Frustrating spins 1/2 on a 9-site fragment of the face-centred cubic lattice

All 9 sites have spin s = 1/2. H = Σ J Sᵢ·Sⱼ over 16 bonds:
J = 1 on 1–3, 2–5, 3–4, 4–5, 4–6, 4–7, 4–8, 4–9
J = x on 3–6, 3–8, 5–7, 5–9, 6–7, 6–8, 7–9, 8–9
As x rises from 0, bound the first point x* at which the ground state's total spin changes.

Bounds are rounded outwards (lower ones down, upper ones up), and the intercepts and slopes of the states' lines are rounded up. Percentages come from the printed bounds.

Write H = A + xB. For x ≤ 0, Lieb–Mattis applies to the sublattices {1,2,4} and {3,5…9}, of spins 3×1/2 = 3/2 and 6×1/2 = 3, so S = 3/2. Let E be the lowest energy with S = 3/2, and F that of the other 4 sectors. Certified diagonalization (<0.1 s) gives, at x = 0:
S | multiplets | energy ≥ | slope ⟨B⟩ ≤
1/2 | 42 | −2.705 | −0.721
3/2 | 48 | −3.181 | 1.495
5/2 | 27 | −2.416 | 1.739
7/2 | 8 | −1.534 | 1.998
9/2 | 1 | 1.999 | 2.001

Split B into solvable pieces, with S(…) summing spins:
  0.5 S(3,6,8)² ≥ 0.5×(1/2)×(3/2) = 0.375; likewise S(5,7,9)²
  S₆·S₇ ≥ −(1/2)×(1/2 + 1) = −0.75; likewise S₈·S₉
Subtract the squares' s(s+1) terms, 3×0.75 = 2.25. So B ≥ 2×0.375 − 2×0.75 − 2.25 = −3. By Weyl, F ≥ −2.705 − 3x while E's state at x = 0 gives E ≤ −3.18 + 1.495x, so x* ≥ 0.475/4.495 ≥ 0.105.

E and F are concave, so they lie above their chords and below their states' lines ⟨A⟩ + x⟨B⟩. The spin holds while one of E's lines is under F's chords, and has changed once one of F's lines is under E's chords. A coarse scan first finds the spin changed at x = 0.5, so start there.
x = 0.5: E ≥ −2.645 with line −2.86 + 0.434x, and F ≥ −3.135 (S = 1/2) with line −2.621 − 1.025x.
  −3.18 + 1.495x minus F's chord is −0.475 at 0 and 0.7025 at 0.5, so x* ≥ 0.5×0.475/1.1775 ≥ 0.201.
  S = 1/2's line from x = 0, −2.704 − 0.721x, minus E's chord is 0.477 at 0 and −0.4195 at 0.5, so x* ≤ 0.5×0.477/0.8965 ≤ 0.267.
x = 0.25: E ≥ −2.848 with line −3.129 + 1.128x, and F ≥ −2.901 (S = 1/2) with line −2.687 − 0.852x.
  −3.129 + 1.128x minus F's chord is −0.424 at 0 and 0.054 at 0.25, so x* ≥ 0.25×0.424/0.478 ≥ 0.2217.
  −2.687 − 0.852x minus E's chord is 0.494 at 0 and −0.052 at 0.25, so x* ≤ 0.25×0.494/0.546 ≤ 0.2262.
x = 0.225: E ≥ −2.8762 with line −3.1409 + 1.1769x, and F ≥ −2.8793 (S = 1/2) with line −2.6907 − 0.8376x.
  −3.1409 + 1.1769x minus F's chord is −0.4359 at 0 and 0.0032025 at 0.225, so x* ≥ 0.225×0.4359/0.4391025 ≥ 0.2233.
  −2.6907 − 0.8376x minus E's chord is 0.4903 at 0 and −0.00296 at 0.225, so x* ≤ 0.225×0.4903/0.49326 ≤ 0.2237.

So 0.2233 ≤ x* ≤ 0.2237. The width is 0.18% of the lower end, and Weyl's bound reached 47% of that end. To first order in x, S = 1/2 would cross at (−2.705 + 3.181)/(1.495 + 0.721) ≈ 0.215. Classical spins start to cant near 0.200. Further diagonalization finds a ground state with S = 1/2 at x = 0.225, 0.5, 1, 1.5, 2, 3, 5 and 10.